Weighted cluster bounds for the t–J model on the square-kagome lattice at n = 1/3

Spin-½ electrons move on an infinite two-dimensional lattice with sites A, B, C, D, E and F in each cell, and the operators c are projected so that no site is doubly occupied. Each cell's bonds, with the far end's cell offset in brackets, are of two types:
  α: A–B, A–C, B–D, C–D
  β: A–E, A–F, B–E, C–F, E–C(1,0), E–D(1,0), F–B(0,1), F–D(0,1)
Each site has four bonds.

  H = Σ_bonds [−t T_ij + J(S_i·S_j − (1/4) n_i n_j)],

with T_ij = Σ_σ (c†_iσ c_jσ + h.c.), n_i = n_i↑ + n_i↓ and S_i the spin at i. Here t = −1 and J = 2. There are n = 1/3 electrons per site, or 2 per cell, and e is the ground-state energy per site. How well do clusters of 2 to 10 sites bound e from below?

Bounds are rounded outwards (lower ones down, upper ones up), and a tiny safety margin can shift even round values. Unless stated otherwise, gaps and percentages come from the printed numbers.

Single bonds. Sharing each site's terms equally among its bonds writes H − μ Σ n_i, with μ = −4, as a sum of two-site operators h.
  α, 4 per cell (1 = A, 2 = B): h = T_12 + 2 S_1·S_2 − 0.5 n_1 n_2 + (n_1 + n_2). With N = 0 to 2 electrons the lowest levels are 0, 0 and 0.
  β, 8 per cell (1 = A, 2 = E): the same h as α.
A cell has ⟨Σ n_i⟩ = 2, so e ≥ [4 × (0) + 8 × (0) − 4 × 2]/6 ≥ −1.3334.

Upper bounds come from trial states. Uncorrelated sites, filled at random, have energy −1/9. A Fermi sea with one fixed spin direction on each site (a net spin of 0.17 per site) gives e ≤ −0.6666. Separate strips holding 11/12 of the bonds, in matrix-product states of bond dimension 120, give e ≤ −0.7694. A gap is the distance from a lower bound to −0.7694, relative to the energy −1/9 + 0.7694 ≈ 0.6583 gained over the uncorrelated sites.

Anderson's clusters. Averaging a ground state over the lattice's symmetries keeps its energy and gives equivalent terms equal means. The equivalent sites are A ~ B ~ C ~ D and E ~ F. So if a cluster operator h has the same total coefficient, for each type of term, as one cell of H − μ Σ n_i, then 6e − 2μ = ⟨h⟩, which is at least the lowest level λ of h over all sectors of particle number and Sᶻ. Each bound has its own best μ, and a cluster's means refer to a mixture of the lowest states of h with the right density. The table gives the lower bound on e when each total is shared equally, and when the shares are optimized. Sites are named by position, so B10 is site B of cell (1,0).
row | sites | shape | bonds | largest sector | equal weights | optimized | gap | seconds
(a) | A00 B00 E00 | triangle | 1α 2β | 6 | −1.0001 | −1.0001 | 35% | <0.1
(b) | A00 B00 C00 E00 | triangle, one dangling site | 2α 2β | 12 | −1.2367 | −0.9532 | 28% | <0.1
(c) | A00 B00 C00 D00 E00 | triangle, 4-ring | 4α 2β | 30 | −1.3891 | −0.9378 | 26% | 0.1
(d) | A00 B00 C00 E00 F00 | two triangles | 2α 4β | 30 | −0.9955 | −0.8981 | 20% | 0.1
(e) | A00 B00 C00 D00 E00 F00 | two triangles, 4-ring | 4α 4β | 90 | −1.1031 | −0.8941 | 19% | 0.1
(f) | E01 F10 A11 B11 C11 D11 E11 | three triangles, 4-ring | 4α 6β | 210 | −0.9344 | −0.8736 | 16% | 0.4
(g) | E01 F10 A11 B11 C11 D11 E11 F11 | four triangles, 4-ring | 4α 8β | 560 | −0.8559 | −0.8559 | 13% | 0.2
(h) | A01 B01 E01 F10 A11 B11 C11 D11 F11 | four triangles, 4-ring | 5α 8β | 1680 | −0.9710 | −0.8457 | 12% | 2
(i) | A01 E01 F10 A11 B11 C11 D11 E11 F11 | four triangles, 4-ring, one dangling site | 4α 9β | 1680 | −0.9541 | −0.8461 | 12% | 2
(j) | A01 B01 E01 F10 A11 B11 C11 D11 E11 F11 | five triangles, 4-ring | 5α 10β | 4200 | −0.9550 | −0.8322 | 9.5% | 5
With equal weights (b), (c), (e), (h), (i) and (j) each lose to some smaller cluster. Optimized, (h) with 9 sites beats every equal-weight row.

Number the sites as listed, from 1. Row (b) has bonds α 12 13, β 14 24. Its optimized weights, at μ = −2.86, round to
  h = 3.07 T_12 + 0.93 T_13 + 4.13 T_14 + 3.87 T_24 + 4.25 S_1·S_2 + 3.75 S_1·S_3 + 9.34 S_1·S_4 + 6.66 S_2·S_4 − 1.95 n_1 n_2 − 0.05 n_1 n_3 − 2.29 n_1 n_4 − 1.71 n_2 n_4 + 7.18 n_1 + 4.05 n_2 + 0.21 n_3 + 5.72 n_4.
With 0, 1, 2, … electrons the lowest levels are about 0.000, 0.001, −0.001, 0.031, 2.31. The proved minimum gives e ≥ [−0.0013 − 2.86 × 2]/6 ≥ −0.9536. A separate certificate, not shown, has less rounded coefficients, and its own minimum over all particle numbers gives −0.9532.

Row (d) has bonds α 12 13, β 14 15 24 35. Its optimized weights, at μ = −2.69, round to
  h = 4(T_12 + T_13)/2 + 4.27(T_14 + T_15)/2 + 3.73(T_24 + T_35)/2 + 8(S_1·S_2 + S_1·S_3)/2 + 11.2(S_1·S_4 + S_1·S_5)/2 + 4.8(S_2·S_4 + S_3·S_5)/2 − 2(n_1 n_2 + n_1 n_3)/2 − 2.61(n_1 n_4 + n_1 n_5)/2 − 1.39(n_2 n_4 + n_3 n_5)/2 + 7.43 n_1 + 3.33(n_2 + n_3)/2 + 5.38(n_4 + n_5)/2.
The levels are about 0.000, 0.18, −0.009, −0.015, 0.65, 3.75. The proved minimum gives e ≥ [−0.0155 − 2.69 × 2]/6 ≥ −0.8993. A separate certificate with less rounded coefficients gives −0.8981.

Row (e) has bonds α 12 13 24 34, β 15 16 25 36. Its optimized weights, at μ = −2.68, round to
  h = 3.71(T_12 + T_13)/2 + 0.29(T_24 + T_34)/2 + 4.34(T_15 + T_16)/2 + 3.66(T_25 + T_36)/2 + 7.05(S_1·S_2 + S_1·S_3)/2 + 0.95(S_2·S_4 + S_3·S_4)/2 + 10.94(S_1·S_5 + S_1·S_6)/2 + 5.06(S_2·S_5 + S_3·S_6)/2 − 2.34(n_1 n_2 + n_1 n_3)/2 + 0.34(n_2 n_4 + n_3 n_4)/2 − 2.38(n_1 n_5 + n_1 n_6)/2 − 1.62(n_2 n_5 + n_3 n_6)/2 + 6.91 n_1 + 3.74(n_2 + n_3)/2 + 0.07 n_4 + 5.36(n_5 + n_6)/2.
The levels are about 0.000, −0.007, −0.002, −0.005, −0.010, 0.94, 3.26. The proved minimum gives e ≥ [−0.0098 − 2.68 × 2]/6 ≥ −0.8950. A separate certificate with less rounded coefficients gives −0.8941.

Row (h) has bonds α 12 56 57 68 78, β 13 23 37 38 46 48 59 79. In its certificate, at μ = −2.54, h is the sum over rows of the coefficient times the average of the operators.
operators | equal share | mean at equal shares (uncertified) | optimized coefficient, rounded
T_ij on α bonds, total 4:
  T_12 | 1/5 | 0.10 | 0.56
  T_56 | 1/5 | −0.27 | 0.11
  T_57, T_68 | 2/5 | −0.10 | 1.62
  T_78 | 1/5 | −0.33 | 1.71
T_ij on β bonds, total 8:
  T_13, T_23 | 1/4 | −0.33 | 1.52
  T_37, T_38 | 1/4 | −0.35 | 3.58
  T_46, T_59 | 1/4 | −0.36 | 1.25
  T_48, T_79 | 1/4 | −0.27 | 1.65
S_i·S_j on α bonds, total 8:
  S_1·S_2 | 1/5 | −0.0006 | 0.1
  S_5·S_6 | 1/5 | −0.10 | 0.5
  S_5·S_7, S_6·S_8 | 2/5 | −0.12 | 3.89
  S_7·S_8 | 1/5 | −0.12 | 3.51
n_i n_j on α bonds, total −2:
  n_1 n_2 | 1/5 | 0.0008 | −0.52
  n_5 n_6 | 1/5 | 0.19 | 0.12
  n_5 n_7, n_6 n_8 | 2/5 | 0.25 | −0.57
  n_7 n_8 | 1/5 | 0.29 | −1.03
S_i·S_j on β bonds, total 16:
  S_1·S_3, S_2·S_3 | 1/4 | −0.001 | 3.73
  S_3·S_7, S_3·S_8 | 1/4 | −0.16 | 7.51
  S_4·S_6, S_5·S_9 | 1/4 | −0.03 | 1.01
  S_4·S_8, S_7·S_9 | 1/4 | −0.08 | 3.75
n_i n_j on β bonds, total −4:
  n_1 n_3, n_2 n_3 | 1/4 | 0.002 | −0.34
  n_3 n_7, n_3 n_8 | 1/4 | 0.24 | −2.03
  n_4 n_6, n_5 n_9 | 1/4 | 0.05 | −1.06
  n_4 n_8, n_7 n_9 | 1/4 | 0.14 | −0.57
n_i on A, B, C and D, total 10.16:
  n_1, n_2 | 1/3 | 0.05 | 1.31
  n_5, n_6 | 1/3 | 0.36 | 1.71
  n_7, n_8 | 1/3 | 0.59 | 7.14
n_i on E and F, total 5.08:
  n_3 | 1/3 | 0.56 | 3.53
  n_4, n_9 | 2/3 | 0.22 | 1.55
The levels are about 0.000, 0.09, 0.028, 0.041, 0.007, 0.011, 0.21, 0.50, 1.02, 2.27. The proved minimum gives e ≥ [−0.0001 − 2.54 × 2]/6 ≥ −0.8467. A separate certificate with less rounded coefficients gives −0.8457. Equal weights let ⟨n_7⟩ exceed ⟨n_1⟩ by 0.54, and the optimum brings both to about 0.33.

Reweighting (h) gains 0.1253, or 62% of its gap at equal weights. By the unrounded bounds of separate runs, reweighting only n_i gives 57% of that gain, only n_i n_j gives 44%, only S_i·S_j gives 33% and only T_ij gives 27%. Reweighting all but n_i gives 79%, all but n_i n_j gives 98%, all but S_i·S_j gives 84% and all but T_ij gives 80%.

The gap 0.0763 of (h) splits among the terms of H by the difference of their uncertified means:
term | coefficient per site | mean in the bound | in the best trial state | part of the gap
T_ij on α bonds | 2/3 | −0.2125 | −0.4153 | −0.135
T_ij on β bonds | 4/3 | −0.2294 | −0.1523 | 0.103
S_i·S_j on α bonds | 4/3 | −0.0646 | −0.0481 | 0.022
n_i n_j on α bonds | −1/3 | 0.1373 | 0.0887 | 0.016
S_i·S_j on β bonds | 8/3 | −0.0660 | −0.0467 | 0.051
n_i n_j on β bonds | −2/3 | 0.1356 | 0.1069 | 0.019

Result: −0.8322 ≤ e ≤ −0.7694, a gap of 9.5%. The lower bound comes from row (j), by a separate certificate that is not shown. The best mean-field energy found, −0.6666, is too high by 0.1028 to 0.1656.